Entropy of the lattice gas with at most two particles to a bond on the honeycomb lattice

The infinite honeycomb lattice has sites A and B in each cell (x,y). The bonds are A–B, A–B(−1,0), A–B(0,−1) and their translates, where a bare letter means cell 0. Each site holds n = 0 to 2 particles, and cᵢⱼ is 1 if nᵢ + nⱼ > 2 and otherwise 0. The Boltzmann weight has a factor (1 − cᵢⱼ) for each bond. Z sums these weights on a box of N sites with free boundaries. Bound p = lim (ln Z)/N, the entropy per site.

Bounds are rounded outwards (lower ones down, upper ones up). Gaps and percentages come from the printed numbers.

Give the states 0, 1, 2 independent probabilities (1/2, 1/2, 0) on every site, which breaks no exclusion. No state has an entropy above p, so p ≥ 0.6931.

Order the sites by y, then x, then letter, and write the weight as a product of one factor W per site, which depends on that site and on a few earlier ones, its shield. Summing over the last site turns its W into a number R(shield), and so on backwards, so each site multiplies Z by between min R and max R. Moving a positive factor from some sites in one W to their translates in another leaves p unchanged, and can make R more even. Each site is numbered 0, and its shield 1, 2, … is the first k of its list, but always includes those before the semicolon, with which it interacts.
A: B(−1,0), B(0,−1); B(1,−1), B(2,−1), B(3,−1), B(−2,0), B(4,−1)
B: A; B(1,−1), B(−1,0), B(2,−1), B(3,−1), B(−2,0), B(4,−1)
States that break an exclusion within the shield cannot occur, and are left out.

With nothing moved, only the sites that interact with site 0 matter.
A: W = (1 − c₀₁)(1 − c₀₂), so R(00) = 3, R(01) = R(10) = R(11) = 2, and otherwise R = 1.
B: W = (1 − c₀₁), so R(0) = 3, R(1) = 2, R(2) = 1.
Hence 1 × 1 ≤ e^(2p) ≤ 3 × 3, and 0.000 ≤ p ≤ 1.099.

At k = 1, move factors from 1 of A to 0 of B; 2 of A to 0 of B and 1 of B to 0 of A.
A: W = (1 − c₀₁)(1 − c₀₂) · (10/9)^(n₁² + n₂²) · (9/11)^(n₀²), so R(00) = 1 + 0.818 + 0.448 = 2.266, R(01) = R(10) = 1.111 + 0.909 = 2.020, R(02) = R(20) = 1.524, R(11) = 1.235 + 1.010 = 2.245, R(12) = R(21) = 1.694, R(22) = 2.323.
B: W = (1 − c₀₁) · (9/10)^(2n₀²) · (11/9)^(n₁²), so R(0) = 1 + 0.810 + 0.430 = 2.240, R(1) = 1.222 + 0.990 = 2.212, R(2) = 2.232.
Hence, rounding outwards, 1.524 × 2.212 ≤ e^(2p) ≤ 2.324 × 2.241, and 0.607 ≤ p ≤ 0.826.

At k = 2, move factors from 2 of B to 0 of B; 1 of A to 0 of B; 2 of A to 0 of B; 1 of B to 0 of A and 1,2 of A to 0,2 of B.
A: W = (1 − c₀₁)(1 − c₀₂) · (6/5)^(n₁² + n₂²) · (9/11)^(n₀²) · (15/19)^(n₁n₂) · (4/3)^c₁₂, so R(00) = 1 + 0.818 + 0.448 = 2.266, R(01) = R(10) = 1.200 + 0.982 = 2.182, R(02) = R(20) = 2.074, R(11) = 1.137 + 0.930 = 2.067, R(12) = R(21) = 2.068, R(22) = 2.227.
B: W = (1 − c₀₁) · (18/17)^(n₀ − n₂) · (5/6)^(2n₀²) · (11/9)^(n₁²) · (19/15)^(n₀n₂) · (3/4)^c₀₂, so R(00) = 1.996, R(01) = 2.120, R(02) = 2.130, R(10) = 2.121, R(11) = 2.229, R(12) = 2.055, R(20) = 2.232, R(21) = 2.108, R(22) = 1.990.
Hence, rounding outwards, 2.066 × 1.990 ≤ e^(2p) ≤ 2.267 × 2.232, and 0.706 ≤ p ≤ 0.811.

Next, arbitrary moved factors are optimized for each side separately, the lower one by a local search. The upper bound is then the Markov entropy decomposition, which replaces the entropy per site by that of a site given its shield. Gaps are relative to Δ ≈ 0.759, the midpoint of the best bounds.
k | shield states | p ≥ | p ≤ | gap/Δ | time
1 | 12 | 0.734 | 0.810 | 10% | 0.09 s
2 | 18 | 0.753 | 0.764 | 1.4% | 0.09 s
3 | 45 | 0.7573 | 0.7623 | 0.66% | 0.1 s
4 | 135 | 0.75875 | 0.75921 | 0.061% | 0.2 s
5 | 405 | 0.75884 | 0.75918 | 0.045% | 0.3 s
6 | 1,215 | 0.758940 | 0.758977 | 0.0049% | 2 s
7 | 3,645 | 0.758948 | 0.758974 | 0.0034% | 21 s

Adding B(2,−1) for A and B(2,−1) for B at k = 4 divides the gap by 11, while adding B(3,−1) for A and B(3,−1) for B at k = 5 removes 26% of it. The Bethe approximation, 0.75874, lies 0.027% of Δ below the best lower bound. At k = 5, the upper bound is 1.099 with nothing moved, 0.8096 with one-site factors, 0.76065 with pairs and 0.75918 with triples, as with all factors.

The local distribution that attains the k = 7 upper bound has, uncertified, ⟨nᵢ⟩ = 0.513, against 0.500 in the product state. With an added weight w^(nᵢ) for each site, w = 100/101 gives p ≤ 0.753883 and w = 101/100 gives p ≤ 0.764085. As p is convex in ln w, with slope ⟨nᵢ⟩, chords to p ≥ 0.758948 prove 0.5090 ≤ ⟨nᵢ⟩ ≤ 0.5163, averaged over sites.